Electron capture from Be³⁺ (n = 3) into Na¹⁰⁺ (n = 7)

An electron in ℝ³ has H = −½Δ − 11/r_A − 4/r_B in atomic units, with A and B fixed R apart. In ξ = (r_A+r_B)/R and η = (r_B−r_A)/R, the level 8iσ of NaBe¹⁴⁺ has axial angular momentum m = 0, one node in ξ and 6 nodes in η, and 9kσ has one more in η (the names are those of the united atom). How close do their energies E come for 13 ≤ R ≤ 20?

Bounds are rounded outwards (lower ones down, upper ones up). Percentages and the tables' bounds on the gap come from the printed numbers.

A's n = 7 parabolic state with n₁ = 1, n₂ = 5 has E ≈ −121/98 − 4/R − 168/(11R²) − 4704/(121R³), and B's n = 3 state with n₂ = 1 has E ≈ −8/9 − 11/R + 99/(4R³). To order 1/R these uncertified curves meet at 7/(305/882) = 20.2, and with all their terms at 17.0. Their combinations have 5 + 1 = 6 or 7 nodes in η.

With E = −2p²/R², 2r_Ar_B(H−E) is the sum of X = −∂(ξ²−1)∂ + p²(ξ²−1) − 15Rξ on ξ > 1 and Y = −∂(1−η²)∂ + p²(1−η²) − 7Rη on |η| < 1. Both levels use X's second eigenvalue α, with Y's seventh or eighth β. Those never coincide, so 8iσ and 9kσ can't cross. As α + β grows with p and vanishes at a level, the level is above a trial energy exactly when α + β > 0 there. On Laguerre and Legendre series, X and Y are diagonal plus a sum of squares. Dropping the squares beyond a cut gives exact floors under α and β, and zeroing the coefficients beyond it gives ceilings.
At R = 17.125 and p = 14.984, 8iσ has α ≤ −189.836 and β ≤ 189.812, so α + β ≤ −0.024, and 9kσ has α ≥ −189.837 and β ≥ 189.857, so α + β ≥ 0.02. In Y, 224.5(1−η²) − 119.9η crests at η = −0.27 with the value 240.5, 50.7 above 8iσ's β ≈ 189.8, so the electron has to tunnel from B to A.

At 17.125, cuts at N Laguerre and L Legendre terms give:
N | L | 8iσ | 9kσ | apart by at least | time
3 | 17 | [−1.68, −1.52] | [−1.62, −1.48] | overlap | 20 ms
4 | 19 | [−1.569, −1.531] | [−1.532, −1.521] | overlap | 20 ms
4 | 21 | [−1.5356, −1.5311] | [−1.5317, −1.5301] | overlap | 20 ms
4 | 24 | [−1.53182, −1.53137] | [−1.53134, −1.53091] | 0.00003 | 20 ms
5 | 24 | [−1.531441, −1.531410] | [−1.530975, −1.530949] | 0.000435 | 20 ms
5 | 27 | [−1.531418, −1.531414] | [−1.530956, −1.530952] | 0.000458 | 20 ms

From 13 to 20 the two trade places. The last column has each one's probability (uncertified) of being on B's side of the crest in Y's potential.
R | 8iσ | 9kσ | gap ≤ | on B
13 | [−1.740, −1.739] | [−1.665, −1.664] | 0.076 | 0.98, 0.04
17.05 | [−1.5341, −1.5340] | [−1.5329, −1.5328] | 0.0013 | 0.96, 0.04
17.1 | [−1.53224, −1.53223] | [−1.53164, −1.53163] | 0.00061 | 0.80, 0.20
17.125 | [−1.5314147, −1.5314146] | [−1.5309532, −1.5309531] | 0.000462 | 0.46, 0.54
17.14 | [−1.53100, −1.53099] | [−1.53048, −1.53047] | 0.00053 | 0.24, 0.76
17.18 | [−1.53005, −1.53004] | [−1.52905, −1.52904] | 0.0011 | 0.05, 0.95
20 | [−1.480, −1.479] | [−1.439, −1.438] | 0.042 | <0.01, >0.99

A table says nothing between its rows, but the product RE falls as R grows, by the virial theorem. So on a stretch [x, y] the gap is at least (y × 9kσ's floor at y − x × 8iσ's ceiling at x)/y. For instance,
on [19.46, 20], (19.46×1.487 − 20×1.439)/20 ≥ 0.00785;
on [19.02, 19.46], (19.02×1.494 − 19.46×1.454)/19.46 ≥ 0.00621;
on [18.67, 19.02], (18.67×1.5 − 19.02×1.467)/19.02 ≥ 0.00539;
on [17.1265, 17.1287], (17.1265×1.53137 − 17.1287×1.53084)/17.1287 ≥ 0.000333;
on [17.1244, 17.1265], (17.1244×1.53143 − 17.1265×1.53091)/17.1265 ≥ 0.000332;
on [17.1223, 17.1244], (17.1223×1.53149 − 17.1244×1.53098)/17.1244 ≥ 0.000322;
on [13.2, 13.92], (13.2×1.726 − 13.92×1.626)/13.92 ≥ 0.0107;
on [13, 13.2], (13×1.739 − 13.2×1.656)/13.2 ≥ 0.0566.
72 stretches prove a gap of at least 0.000300, 110 stretches (3.2 s) prove 0.000420, and 228 stretches (6.7 s) prove 0.000455. So the least gap is in [0.000455, 0.000462], which fixes it to 1.5%; its top end is 0.052% of Be³⁺'s n = 3 binding energy.

The slopes of the two series differ by 7/R² − 30.5/R³ − 191/R⁴ = 0.0156 at R = 17.1. With that, Landau–Zener theory (no bound) gives even odds of capture in one passage at the radial speed π(0.000462)²/(2 ln 2 × 0.0156) = 3.1×10⁻⁵.